A lower bound worked in full for ClSiP, (4e, 4o)

The model geometry is linear, with these bond lengths in Å: Si–P 1.95; Si–Cl 2.03. H is the Coulomb Hamiltonian of 4 electrons in the 4 natural orbitals of a ¹A₁ CASSCF/cc-pVDZ solution, with 21 inner orbitals (13 a₁, 4 b₁, 4 b₂) kept full.

Orbitals (C2v labels; main atomic weights):
1 (b₁), 2 (b₂): π(Si–P); P 3p 60%, Si 3p 39%
3 (b₁), 4 (b₂): π*(Si–P); Si 3p 55%, P 3p 40%

With E_pq = Σ_σ a†_pσ a_qσ, and leaving out the constant energy of the nuclei and inner orbitals, H = Σ h_pq E_pq + ½ Σ (pq|rs)(E_pq E_rs − δ_qr E_ps). The integrals below, rounded to whole millihartrees (mEh), define this finite model, whose lower bounds say nothing about the continuum. Those not related to them by permutation symmetry are zero.
h₁₁ = −1286, h₂₂ = −1286, h₃₃ = −1044, h₄₄ = −1044, h₁₃ = −73, h₂₄ = −73
(11|11) = 345, (22|22) = 345, (33|33) = 333, (44|44) = 333, (11|22) = 313, (11|33) = 327, (11|44) = 301, (22|33) = 301, (22|44) = 327, (33|44) = 304
(12|12) = 16, (13|13) = 87, (14|14) = 10, (23|23) = 10, (24|24) = 87, (34|34) = 15
(11|13) = 27, (11|24) = 23, (12|14) = 2, (12|23) = 2, (12|34) = 13, (13|22) = 23, (13|24) = 68, (13|33) = 9, (13|44) = 9, (14|23) = 10, (22|24) = 27, (24|33) = 9, (24|44) = 9

Enclose its lowest singlet energy E by a trial state and a certificate short enough to check.

Energy bounds are rounded outwards (lower ones down, upper ones up), and floors on eigenvalues and the certificate's constant are rounded down. Gaps come from the printed energies.

The determinant Φ with occupations |2200⟩ has E₀ = 2h₁₁ + 2h₂₂ + (11|11) + (22|22) + 4(11|22) − 2(12|12) = −3234. These orthogonal functions have its spin:
E₃₁E₄₂Φ, with squared norm 4 and coupling to Φ 4(13|24) − 2(14|23) = 252
E₃₁²Φ/2, with coupling to Φ (13|13) = 87, lies −2h₁₁ + 2h₃₃ − (11|11) + (33|33) − 4(11|22) + 4(22|33) + 2(12|12) − 2(23|23) = 436 above it
E₄₂²Φ/2, with coupling to Φ (24|24) = 87
E₃₁²E₄₂²Φ/4, with coupling to Φ 0
On Φ and these, H − E₀ has the lower triangle [0; 252, 2382; 87, 246, 436; 87, 246, 0, 436; 0, 252, 87, 87, 910]. The coefficients 1, −0.07, −0.15, −0.15, 0.05 give E ≤ −3234 − 47.9552/1.0671 ≤ −3278.93. Full CI, which is numerically exact, gives E ≤ −3281.114, so the correlation energy E₀ − E is 47.114 mEh.

On 4 electrons, H is a sum over pairs of K = (h + h′)/3 + v, where h and h′ act on the pair's two electrons and v is their repulsion. A singlet has on average 3 singlet and 3 triplet pairs. Each costs at least K's lowest eigenvalue for its spin (the D condition). The normalized pair 11 has 2×(−1286)/3 + 345 = −512.3, and 12 has (−1286 − 1286)/3 + 313 ± 16. Here are K's blocks, as rounded lower triangles, each with a floor on its eigenvalues that was proved by exact elimination.
Singlet 11, 13, 22, 24, 33, 44: [−512.3; 3.8, −362.7; 16.0, 2.8, −512.3; 2.8, 23.0, 3.8, −362.7; 87.0, −21.7, 10.0, 0, −363.0; 10.0, 0, 87.0, −21.7, 15.0, −363.0] ≥ −561.3
Singlet 12, 14, 23, 34: [−528.3; 0.7, −465.7; 0.7, 81.0, −465.7; 78.0, −15.3, −15.3, −377.0] ≥ −561.9
Triplet 12, 14, 23, 34: [−560.3; −3.3, −485.7; 3.3, −55.0, −485.7; 58.0, −15.3, 15.3, −407.0] ≥ −579.9
Triplet 13, 24: [−536.7; 3.0, −536.7] ≥ −539.7
So E ≥ −3×561.9 − 3×579.9 = −3425.4, a gap of 306% of the correlation energy.

Holes give the Q condition. The full shell has the Fock elements F₁₁ = −1286 + 345 + 2×313 − 16 + 2×327 − 87 + 2×301 − 10 = 828, F₂₂ = −1286 + 345 + 2×313 − 16 + 2×301 − 10 + 2×327 − 87 = 828, F₃₃ = −1044 + 333 + 2×327 − 87 + 2×301 − 10 + 2×304 − 15 = 1041, F₄₄ = −1044 + 333 + 2×301 − 10 + 2×327 − 87 + 2×304 − 15 = 1041, F₁₃ = 25 and F₂₄ = 25, and the energy tr(h + F) = −922. Its 4 holes have −F for h and the same repulsion, and form 3 singlet and 3 triplet pairs.
Singlet 11, 13, 22, 24, 33, 44: [−207.0; 26.4, −209.0; 16.0, 2.8, −207.0; 2.8, 23.0, 26.4, −209.0; 87.0, 0.9, 10.0, 0, −361.0; 10.0, 0, 87.0, 0.9, 15.0, −361.0] ≥ −408.5
Singlet 12, 14, 23, 34: [−223.0; 16.7, −312.0; 16.7, 81.0, −312.0; 78.0, 0.7, 0.7, −375.0] ≥ −408.3
Triplet 12, 14, 23, 34: [−255.0; 12.7, −332.0; −12.7, −55.0, −332.0; 58.0, 0.7, −0.7, −405.0] ≥ −425.0
Triplet 13, 24: [−383.0; 3.0, −383.0] ≥ −386.0
So E ≥ −922 − 3×408.5 − 3×425.0 = −3422.5, a gap of 300%.

Subtracting squares first does better. Let γ_pq = ⟨E_pq⟩ and Γ_pq,rs = Σ_στ ⟨a†_pσ a†_qτ a_sτ a_rσ⟩ = Γ_qp,sr = Γ_rs,pq in a real state, so that ⟨H⟩ = Σ h_pq γ_pq + ½ Σ (pr|qs) Γ_pq,rs. ‖B‖² is ⟨B†B⟩ summed over any spin components, P†_pq = a†_p↑a†_q↓ + a†_q↑a†_p↓ (one term if p = q), and σ_pq = a†_p σ a_q with Pauli's matrices.
s₁ = ‖E₂₄ + 0.55E₁₃ + 0.26E₃₁ + 0.25E₄₂‖² = 0.0676γ₁₁ + 0.0625γ₂₂ + 0.3025γ₃₃ + γ₄₄ + 0.3701Γ₁₃,₃₁ + 1.0625Γ₂₄,₄₂ + 0.286Γ₁₁,₃₃ + 0.795Γ₁₂,₃₄ + 1.23Γ₁₄,₃₂ + 0.5Γ₂₂,₄₄
s₂ = ‖P†₂₂ + 0.25P†₁₁ + 0.18P†₄₄ + 0.11P†₃₃‖² = 1.107 − 0.0625γ₁₁ − γ₂₂ − 0.0121γ₃₃ − 0.0324γ₄₄ + 0.03125Γ₁₁,₁₁ + 0.5Γ₂₂,₂₂ + 0.00605Γ₃₃,₃₃ + 0.0162Γ₄₄,₄₄ + 0.25Γ₁₁,₂₂ + 0.0275Γ₁₁,₃₃ + 0.045Γ₁₁,₄₄ + 0.11Γ₂₂,₃₃ + 0.18Γ₂₂,₄₄ + 0.0198Γ₃₃,₄₄
s₃ = ‖E₂₁ + 0.94E₄₃ + 0.31E₂₃‖² = γ₁₁ + 0.9797γ₃₃ + 0.62γ₁₃ + Γ₁₂,₂₁ + 0.0961Γ₂₃,₃₂ + 0.8836Γ₃₄,₄₃ + 0.62Γ₁₂,₂₃ + 1.88Γ₁₄,₂₃ + 0.5828Γ₂₃,₃₄
s₄ = ‖σ₁₃ + 0.29σ₂₄ − 0.19σ₃₁ − 0.13σ₄₂‖² = 0.1083γ₁₁ + 0.0507γ₂₂ + 3γ₃₃ + 0.2523γ₄₄ − 2.0722Γ₁₃,₁₃ − 1.0361Γ₁₃,₃₁ − 0.202Γ₂₄,₂₄ − 0.101Γ₂₄,₄₂ + 1.14Γ₁₁,₃₃ + 0.3702Γ₁₂,₃₄ + 0.7404Γ₁₂,₄₃ − 1.2588Γ₁₄,₂₃ − 0.6294Γ₁₄,₃₂ + 0.2262Γ₂₂,₄₄
s₅ = ‖E₁₃ − 0.21E₄₄ + 0.18E₄₂ + 0.16E₃₁‖² = 0.0256γ₁₁ + 0.0324γ₂₂ + γ₃₃ + 0.0441γ₄₄ − 0.0756γ₂₄ + 1.0256Γ₁₃,₃₁ + 0.0324Γ₂₄,₄₂ + 0.0441Γ₄₄,₄₄ + 0.32Γ₁₁,₃₃ + 0.36Γ₁₂,₃₄ + 0.0576Γ₁₄,₃₂ − 0.4872Γ₁₄,₃₄ − 0.0756Γ₂₄,₄₄
s₆ = ‖P†₂₂ + 0.78P†₂₄‖² = 2.2168 − 1.6084γ₂₂ − 0.6084γ₄₄ − 1.56γ₂₄ + 0.5Γ₂₂,₂₂ + 0.6084Γ₂₄,₂₄ + 0.6084Γ₂₄,₄₂ + 1.56Γ₂₂,₂₄
s₇ = ‖E₁₄ + 0.08E₁₂‖² = 0.0064γ₂₂ + γ₄₄ + 0.16γ₂₄ + 0.0064Γ₁₂,₂₁ + Γ₁₄,₄₁ + 0.16Γ₁₂,₄₁
s₈ = ‖P†₁₁ − 0.27P†₂₂ + 0.15P†₃₃ + 0.03P†₄₄‖² = 1.0963 − γ₁₁ − 0.0729γ₂₂ − 0.0225γ₃₃ − 0.0009γ₄₄ + 0.5Γ₁₁,₁₁ + 0.03645Γ₂₂,₂₂ + 0.01125Γ₃₃,₃₃ + 0.00045Γ₄₄,₄₄ − 0.27Γ₁₁,₂₂ + 0.15Γ₁₁,₃₃ + 0.03Γ₁₁,₄₄ − 0.0405Γ₂₂,₃₃ − 0.0081Γ₂₂,₄₄ + 0.0045Γ₃₃,₄₄
s₉ = ‖E₂₃ − 0.26E₂₁ − 0.05E₄₃‖² = 0.0676γ₁₁ + 1.0025γ₃₃ − 0.52γ₁₃ + 0.0676Γ₁₂,₂₁ + Γ₂₃,₃₂ + 0.0025Γ₃₄,₄₃ − 0.52Γ₁₂,₂₃ + 0.026Γ₁₄,₂₃ − 0.1Γ₂₃,₃₄

In ⟨H⟩ − 118s₁ − 67s₂ − 25.8s₃ − 18s₄ − 76s₅ − 4.7s₆ − 22.1s₇ − 9s₈ − 13.3s₉, these coefficients change:
constant: −1.107×67 − 2.2168×4.7 − 1.0963×9 ≥ −94.46
γ₁₁: −1286 − 0.0676×118 + 0.0625×67 − 25.8 − 0.1083×18 − 0.0256×76 + 9 − 0.0676×13.3 ≈ −1311.38
γ₂₂: −1286 − 0.0625×118 + 67 − 0.0507×18 − 0.0324×76 + 1.6084×4.7 − 0.0064×22.1 + 0.0729×9 ≈ −1221.68
γ₃₃: −1044 − 0.3025×118 + 0.0121×67 − 0.9797×25.8 − 3×18 − 76 + 0.0225×9 − 1.0025×13.3 ≈ −1247.29
γ₄₄: −1044 − 118 + 0.0324×67 − 0.2523×18 − 0.0441×76 + 0.6084×4.7 − 22.1 + 0.0009×9 ≈ −1186.95
γ₁₃: −146 − 0.62×25.8 + 0.52×13.3 = −155.08
γ₂₄: −146 + 0.0756×76 + 1.56×4.7 − 0.16×22.1 ≈ −136.46
Γ₁₁,₁₁: 172.5 − 0.03125×67 − 0.5×9 ≈ 165.91
Γ₁₂,₂₁: 16 − 25.8 − 0.0064×22.1 − 0.0676×13.3 ≈ −10.84
Γ₁₃,₁₃: 327 + 2.0722×18 ≈ 364.3
Γ₁₃,₃₁: 87 − 0.3701×118 + 1.0361×18 − 1.0256×76 ≈ −15.97
Γ₁₄,₄₁: 10 − 22.1 = −12.1
Γ₂₂,₂₂: 172.5 − 0.5×67 − 0.5×4.7 − 0.03645×9 ≈ 136.32
Γ₂₃,₃₂: 10 − 0.0961×25.8 − 13.3 ≈ −5.78
Γ₂₄,₂₄: 327 + 0.202×18 − 0.6084×4.7 ≈ 327.78
Γ₂₄,₄₂: 87 − 1.0625×118 + 0.101×18 − 0.0324×76 − 0.6084×4.7 ≈ −41.88
Γ₃₃,₃₃: 166.5 − 0.00605×67 − 0.01125×9 ≈ 165.99
Γ₃₄,₄₃: 15 − 0.8836×25.8 − 0.0025×13.3 ≈ −7.83
Γ₄₄,₄₄: 166.5 − 0.0162×67 − 0.0441×76 − 0.00045×9 ≈ 162.06
Γ₁₁,₂₂: 16 − 0.25×67 + 0.27×9 = 1.68
Γ₁₁,₃₃: 87 − 0.286×118 − 0.0275×67 − 1.14×18 − 0.32×76 − 0.15×9 ≈ 5.22
Γ₁₁,₄₄: 10 − 0.045×67 − 0.03×9 ≈ 6.72
Γ₁₂,₂₃: 4 − 0.62×25.8 + 0.52×13.3 = −5.08
Γ₁₂,₃₄: 136 − 0.795×118 − 0.3702×18 − 0.36×76 ≈ 8.17
Γ₁₂,₄₁: 4 − 0.16×22.1 ≈ 0.46
Γ₁₂,₄₃: 20 − 0.7404×18 ≈ 6.67
Γ₁₄,₂₃: 26 − 1.88×25.8 + 1.2588×18 − 0.026×13.3 ≈ −0.19
Γ₁₄,₃₂: 136 − 1.23×118 + 0.6294×18 − 0.0576×76 ≈ −2.19
Γ₁₄,₃₄: 18 + 0.4872×76 ≈ 55.03
Γ₂₂,₂₄: 54 − 1.56×4.7 ≈ 46.67
Γ₂₂,₃₃: 10 − 0.11×67 + 0.0405×9 ≈ 2.99
Γ₂₂,₄₄: 87 − 0.5×118 − 0.18×67 − 0.2262×18 + 0.0081×9 ≈ 11.94
Γ₂₃,₃₄: −0.5828×25.8 + 0.1×13.3 ≈ −13.71
Γ₂₄,₄₄: 18 + 0.0756×76 ≈ 23.75
Γ₃₃,₄₄: 15 − 0.0198×67 − 0.0045×9 ≈ 13.63
Sharing each, unrounded, among its equal moments gives new integrals, and a new K.
Singlet 11, 13, 22, 24, 33, 44: [−542.44; 1.63, −504.56; 1.68, 2.83, −541.81; 2.83, 23.00, 0.84, −516.98; 5.22, −23.82, 2.99, 0, −499.54; 6.72, 0, 11.94, −15.37, 13.63, −467.19] ≥ −544.14
Singlet 12, 14, 23, 34: [−542.19; 0.49, −543.88; −5.39, −1.19, −527.77; 7.42, 1.67, −20.60, −515.25] ≥ −544.13
Triplet 12, 14, 23, 34: [−520.51; 0.02, −519.68; 0.31, 1.00, −516.21; 0.75, 1.67, 6.89, −499.59] ≥ −520.55
Triplet 13, 24: [−472.62; 3.00, −433.22] ≥ −472.86
So E ≥ −94.46 − 3×544.14 − 3×520.55 = −3288.53, a gap of 16%, and with the short trial state −3288.53 ≤ E ≤ −3278.93.

What each square buys, with the weights optimized afresh each time:
square | E ≥ with those up to it | E ≥ with all but it
s₁ | −3335.9 | −3398.4
s₂ | −3324.7 | −3317.0
s₃ | −3315.1 | −3316.7
s₄ | −3302.5 | −3302.1
s₅ | −3301.3 | −3301.9
s₆ | −3293.7 | −3292.5
s₇ | −3292.0 | −3293.7
s₈ | −3291.3 | −3291.9
s₉ | −3288.4 | −3291.3

A semidefinite program over all squares of aa, a†a† and a†a (DQG) certifies −3282.882 (a gap of 3.8%, in 0.02 s). Adding T1 and T2′, the sums of two squares of cubic operators whose three-electron terms cancel, gives −3281.632 (a gap of 1.1%, in 0.04 s).